12 repelling beads joined by 14 springs

Classical beads a to l move in three dimensions. Each of the springs ab, bc, bf, bi, cd, de, dk, dl, ef, eg, eh, hi, ij, ik has the energy r²/2, and each of the 66 pairs of beads adds 1/r, r being their distance. Springs can cross. Enclose the lowest energy E₀.

Bounds are rounded outwards (lower ones down, upper ones up), the best c down, and energies in other dimensions up. Gaps come from the printed bounds.

For any w > 0, 1/r ≥ m(w) − wr²/2 with m = (3/2)w^(1/3), and equality at w = 1/r³. Giving each pair a weight w leaves Σ m(w) plus a quadratic form in the positions, with the matrix Ω = L − L(w), where L is the springs' graph Laplacian and L(w) that of the weights. So Ω ⪰ 0 proves E₀ ≥ Σ m(w).

Equal weights. The degrees are 1, 4, 2, 4, 4, 2, 1, 2, 4, 1, 2, 1, and det(λ − L) = λ(λ − 2)(λ² − 4λ + 2)(λ² − 6λ + 6)(λ³ − 8λ² + 14λ − 6)². Its lowest nonzero root, 0.5858, must cover the eigenvalue 12w of L(w), so w = 0.04881 (rounded down) and E₀ ≥ 36.18.

Paths. There are 14, 28, 20, 4 pairs at graph distances D = 1, 2, 3, 4. Try w = c/D³. By Cauchy–Schwarz a pair's r² is at most D times the sum of r² along a shortest path, so it loads each spring there by c/D², shared equally among such paths. The loads, divided by c, are
bi de: 1 + 6/4 + 6/9 = 3.1667
bc bf cd dk ef eh hi ik: 1 + 4/4 + (7/2)/9 + 1/16 = 2.4514
ab dl eg ij: 1 + 3/4 + 5/9 + 2/16 = 2.4306
Loads up to 1 keep Ω ⪰ 0, so c ≈ 0.3158. The unrounded c gives m ≈ 1.0215, 0.5107, 0.3405, 0.2554 and E₀ ≥ 36.43. Testing Ω directly allows c = 0.4785, for 41.84.

Free weights. E is convex in the Gram matrix of the beads, so its minimum in 11 dimensions is easy to find, and its unrounded distances give the best w, here rounded down.
pairs | D | r | w | m
ab dl eg ij | 1 | 1.379 | 0.381 | 1.08743
bc bf cd dk ef eh hi ik | 1 | 1.388 | 0.373 | 1.07976
bi de | 1 | 1.676 | 0.212 | 0.89441
ac af cl fg gh hj jk kl | 2 | 2.380 | 0.0741 | 0.63003
ai bj dg el | 2 | 2.770 | 0.047 | 0.54132
bd be di ei | 2 | 2.292 | 0.083 | 0.65431
bh bk ce ci df dh ek fi | 2 | 2.278 | 0.0846 | 0.65849
cf ck fh hk | 2 | 1.946 | 0.135 | 0.76949
ad ae bg bl dj ej gi il | 3 | 3.576 | 0.0218 | 0.41903
ah ak cg cj fj fl gk hl | 3 | 3.517 | 0.0229 | 0.42596
aj gl | 3 | 3.446 | 0.0244 | 0.43507
ch fk | 3 | 2.752 | 0.0479 | 0.54476
ag al gj jl | 4 | 4.749 | 0.00933 | 0.31578
Ω has the diagonal 0.291, 2.235, 0.573, 2.235, 2.235, 0.573, 0.291, 0.573, 2.235, 0.291, 0.573, 0.291, and exact elimination finds only the positive pivots 0.291, 0.920, 0.314, 1.19, 1.90, 0.104, 0.06, 0.01, 0.04, 0.04, 0.004. So E₀ ≥ 42.927. Weights of 14 digits (0.01 s) give 42.956299, and with the best of 150 descents in 3D,
42.956299 ≤ E₀ ≤ 42.956300.

Relative to the upper bound, the gap is 16% with equal weights, 15% with paths, 2.6% with the best c and under 0.0001% with free weights. The relaxed optimum spans 3 dimensions (numerically), with Σx² = 20.5, 11.1, 11.1 along its principal axes. The best energies found in 1D (61.0850) and in 2D (44.9898) obey the same bound.